Anticommuting sets for the XY model on a tetrahedron

Each site has a spin ½ with Pauli matrices X, Y, Z, and a string is a product of these. Enclose the lowest eigenvalue E₀ of
  (a) H = −X₁X₂ − 3X₁X₃ − 3X₁X₄ − X₂X₃ − X₂X₄ − 3X₃X₄ − 2Y₁Y₂ − 2Y₁Y₃ − 2Y₁Y₄ − 2Y₂Y₃ − 2Y₂Y₄ − 2Y₃Y₄
  (b) H = −X₁X₂ − X₁X₃ − X₁X₄ − X₂X₃ − X₂X₄ − X₃X₄ − 2Y₁Y₂ − 2Y₁Y₃ − 2Y₁Y₄ − 2Y₂Y₃ − 2Y₂Y₄ − 2Y₃Y₄
  (c) H = 3X₁X₂ + 3X₁X₃ + 3X₁X₄ + X₂X₃ + X₂X₄ + X₃X₄ − 3Y₁Y₂ − 3Y₁Y₃ − 3Y₁Y₄ − 3Y₂Y₃ − 3Y₂Y₄ − 3Y₃Y₄

Bounds are rounded outwards (lower ones down, upper ones up). Percentages come from the rounded numbers as printed.

(a) Giving each term its own lowest eigenvalue, E₀ ≥ −24. These terms anticommute:
  X₁X₂ with Y₁Y₃, Y₁Y₄, Y₂Y₃, Y₂Y₄
  X₁X₃ with Y₁Y₂, Y₁Y₄, Y₂Y₃, Y₃Y₄
  X₁X₄ with Y₁Y₂, Y₁Y₃, Y₂Y₄, Y₃Y₄
  X₂X₃ with Y₁Y₂, Y₁Y₃, Y₂Y₄, Y₃Y₄
  X₂X₄ with Y₁Y₂, Y₁Y₄, Y₂Y₃, Y₃Y₄
  X₃X₄ with Y₁Y₃, Y₁Y₄, Y₂Y₃, Y₂Y₄
A sum Σ aP of mutually anticommuting strings squares to Σ a², so it is at least −√(Σ a²). Splitting the terms into such groups,
  −X₁X₂ − 2Y₁Y₃ ≥ −√(1 + 4) = −√5
  −2Y₁Y₂ − 3X₁X₃ ≥ −√(4 + 9) = −√13
  −X₂X₃ − 2Y₃Y₄ ≥ −√(1 + 4) = −√5
  −2Y₂Y₃ − 3X₃X₄ ≥ −√(4 + 9) = −√13
  −3X₁X₄ − 2Y₂Y₄ ≥ −√(9 + 4) = −√13
  −X₂X₄ − 2Y₁Y₄ ≥ −√(1 + 4) = −√5
and E₀ ≥ −3√5 − 3√13 ≥ −17.5249.

Putting a = ⟨P⟩ gives Σ⟨P⟩² ≤ 1 on any such set. These inequalities can be added with weights, even where the sets overlap. The weighted sets
  2 × {X₁X₃, Y₁Y₂}
  1 × {X₁X₂, Y₁Y₃}
  1 × {X₂X₃, Y₁Y₃}
  1 × {X₁X₃, Y₂Y₃}
  1 × {X₂X₄, Y₂Y₃}
  2 × {X₃X₄, Y₁Y₄}
  1 × {X₁X₄, Y₂Y₄}
  1 × {X₃X₄, Y₂Y₄}
  2 × {X₁X₄, Y₃Y₄}
add up to ⟨X₁X₂⟩² + 3⟨X₁X₃⟩² + 3⟨X₁X₄⟩² + ⟨X₂X₃⟩² + ⟨X₂X₄⟩² + 3⟨X₃X₄⟩² + 2⟨Y₁Y₂⟩² + 2⟨Y₁Y₃⟩² + 2⟨Y₁Y₄⟩² + 2⟨Y₂Y₃⟩² + 2⟨Y₂Y₄⟩² + 2⟨Y₃Y₄⟩² ≤ 12. By Cauchy–Schwarz, with each squared coupling divided by its coefficient in that sum,
  ⟨H⟩² ≤ 12·(1 + 9/3 + 9/3 + 1 + 1 + 9/3 + 4/2 + 4/2 + 4/2 + 4/2 + 4/2 + 4/2) = 288,
so E₀ ≥ −12√2 ≥ −16.9706.

For an upper bound, take these blocks side by side (unnormalized, with Z = 1 on ↑):
  i|↑↑↑⟩ + 4|↑↑↓⟩ + 4|↑↓↑⟩ − 4i|↑↓↓⟩ + 4|↓↑↑⟩ − 4i|↓↑↓⟩ − 4i|↓↓↑⟩ − |↓↓↓⟩ on sites 1, 3 and 4, with ⟨X₁⟩ = ⟨X₃⟩ = ⟨X₄⟩ = 0, ⟨Y₁⟩ = ⟨Y₃⟩ = ⟨Y₄⟩ = −40/49, ⟨X₁X₃⟩ = ⟨X₁X₄⟩ = ⟨X₃X₄⟩ = 24/49, ⟨Y₁Y₃⟩ = ⟨Y₁Y₄⟩ = ⟨Y₃Y₄⟩ = 40/49
  |↑⟩ − i|↓⟩ on site 2, with ⟨X₂⟩ = 0, ⟨Y₂⟩ = −1
A term's mean is the product of its parts' means in the blocks. This gives ⟨H⟩ = −3·(24/49) − 3·(24/49) − 3·(24/49) − 2·(−40/49)·(−1) − 2·(40/49) − 2·(40/49) − 2·(−1)·(−40/49) − 2·(−1)·(−40/49) − 2·(40/49) = −696/49 ≤ −14.2040.

Hence −16.9706 ≤ E₀ ≤ −14.2040, a gap of 19% of the trial energy's depth below the spectrum's mean (at 0). Numerically (uncertified) E₀ ≈ −16.0000, so the upper bound has 65% of the slack. In the numerical ground state the sets have Σ⟨P⟩² ≈ 0.89, 0.89, 0.89, 0.89, 0.89, 0.89, 0.89, 0.89, 0.89. Equality in the bound would need, among other things, ⟨X₁X₃⟩ ≈ 0.71, ⟨X₁X₄⟩ ≈ 0.71 and ⟨X₃X₄⟩ ≈ 0.71, where that state has 0.67, 0.67 and 0.67.

(b) Term by term, E₀ ≥ −18. Grouping the terms,
  −X₁X₂ − 2Y₁Y₃ ≥ −√(1 + 4) = −√5
  −2Y₁Y₂ − X₁X₃ ≥ −√(4 + 1) = −√5
  −X₂X₃ − 2Y₂Y₄ ≥ −√(1 + 4) = −√5
  −2Y₂Y₃ − X₂X₄ ≥ −√(4 + 1) = −√5
  −X₁X₄ − 2Y₃Y₄ ≥ −√(1 + 4) = −√5
  −X₃X₄ − 2Y₁Y₄ ≥ −√(1 + 4) = −√5
and E₀ ≥ −6√5 ≥ −13.4165.

For an upper bound, take these blocks side by side:
  |↑⟩ − i|↓⟩ on site 1, with ⟨X₁⟩ = 0, ⟨Y₁⟩ = −1
  3i|↑↑↑⟩ + 4|↑↑↓⟩ + 4|↑↓↑⟩ − 4i|↑↓↓⟩ + 4|↓↑↑⟩ − 4i|↓↑↓⟩ − 4i|↓↓↑⟩ − 3|↓↓↓⟩ on sites 2, 3 and 4, with ⟨X₂⟩ = ⟨X₃⟩ = ⟨X₄⟩ = 0, ⟨Y₂⟩ = ⟨Y₃⟩ = ⟨Y₄⟩ = −56/57, ⟨X₂X₃⟩ = ⟨X₂X₄⟩ = ⟨X₃X₄⟩ = 8/57, ⟨Y₂Y₃⟩ = ⟨Y₂Y₄⟩ = ⟨Y₃Y₄⟩ = 56/57
This gives ⟨H⟩ = −8/57 − 8/57 − 8/57 − 2·(−1)·(−56/57) − 2·(−1)·(−56/57) − 2·(−1)·(−56/57) − 2·(56/57) − 2·(56/57) − 2·(56/57) = −232/19 ≤ −12.2105.

Hence −13.4165 ≤ E₀ ≤ −12.2105, a gap of 9.9% of the trial energy's depth below the spectrum's mean (at 0). Numerically E₀ ≈ −12.9282, so the upper bound has 60% of the slack.

(c) Term by term, E₀ ≥ −30. Grouping the terms,
  3X₁X₂ − 3Y₁Y₃ ≥ −√(9 + 9) = −3√2
  −3Y₁Y₂ + 3X₁X₃ ≥ −√(9 + 9) = −3√2
  X₂X₃ − 3Y₃Y₄ ≥ −√(1 + 9) = −√10
  −3Y₂Y₃ + X₂X₄ ≥ −√(9 + 1) = −√10
  3X₁X₄ − 3Y₂Y₄ ≥ −√(9 + 9) = −3√2
  X₃X₄ − 3Y₁Y₄ ≥ −√(1 + 9) = −√10
and E₀ ≥ −9√2 − 3√10 ≥ −22.2148.

The weighted sets
  2 × {X₁X₃, Y₁Y₂}
  1 × {X₁X₂, Y₁Y₃}
  1 × {X₂X₃, Y₁Y₃}
  2 × {X₁X₂, Y₂Y₃}
  1 × {X₂X₄, Y₁Y₄}
  1 × {X₃X₄, Y₁Y₄}
  2 × {X₁X₄, Y₂Y₄}
  1 × {X₁X₃, Y₃Y₄}
  1 × {X₁X₄, Y₃Y₄}
add up to 3⟨X₁X₂⟩² + 3⟨X₁X₃⟩² + 3⟨X₁X₄⟩² + ⟨X₂X₃⟩² + ⟨X₂X₄⟩² + ⟨X₃X₄⟩² + 2⟨Y₁Y₂⟩² + 2⟨Y₁Y₃⟩² + 2⟨Y₁Y₄⟩² + 2⟨Y₂Y₃⟩² + 2⟨Y₂Y₄⟩² + 2⟨Y₃Y₄⟩² ≤ 12. By Cauchy–Schwarz,
  ⟨H⟩² ≤ 12·(9/3 + 9/3 + 9/3 + 1 + 1 + 1 + 9/2 + 9/2 + 9/2 + 9/2 + 9/2 + 9/2) = 468,
so E₀ ≥ −6√13 ≥ −21.6334.

For an upper bound, start from the uniform mixture with Y₁Y₃ = Y₂Y₃ = Y₃Y₄ = 1. With c = cos θ and s = sin θ, U = exp(iθG/2) has U†PU = cP + i·sPG if P anticommutes with G. Apply U in turn for
  G = Z₁X₂Y₃, c₁ = 24/25, s₁ = −7/25
  G = Z₁Y₃X₄, c₂ = 40/41, s₂ = −9/41
  G = X₁Z₃Y₄, c₃ = 40/41, s₃ = −9/41
Only products of the fixed strings have nonzero means in the starting state, so ⟨X₁X₂⟩ = s₁c₂ = −56/205, ⟨X₁X₃⟩ = c₂s₃ = −360/1681, ⟨X₁X₄⟩ = c₁s₂c₃ = −1728/8405, ⟨X₂X₃⟩ = s₁s₃ = 63/1025, ⟨X₂X₄⟩ = ⟨X₃X₄⟩ = 0, ⟨Y₁Y₂⟩ = ⟨Y₃Y₄⟩ = c₂c₃ = 1600/1681, ⟨Y₁Y₃⟩ = ⟨Y₂Y₄⟩ = c₁c₂ = 192/205, ⟨Y₁Y₄⟩ = ⟨Y₂Y₃⟩ = c₁c₃ = 192/205. This gives ⟨H⟩ = 3·(−56/205) + 3·(−360/1681) + 3·(−1728/8405) + 63/1025 − 3·(1600/1681) − 3·(192/205) − 3·(192/205) − 3·(192/205) − 3·(192/205) − 3·(1600/1681) ≤ −18.9672.

Hence −21.6334 ≤ E₀ ≤ −18.9672, a gap of 14% of the trial energy's depth below the spectrum's mean (at 0). Numerically E₀ ≈ −19.4356, so the lower bound has 82% of the slack. In the ground state the sets have Σ⟨P⟩² ≈ 0.93, 0.93, 0.93, 0.93, 0.93, 0.93, 0.93, 0.93, 0.93. Equality in the bound would need, among other things, ⟨X₁X₂⟩ ≈ −0.55, ⟨X₁X₃⟩ ≈ −0.55 and ⟨X₁X₄⟩ ≈ −0.55, where that state has −0.20, −0.20 and −0.20.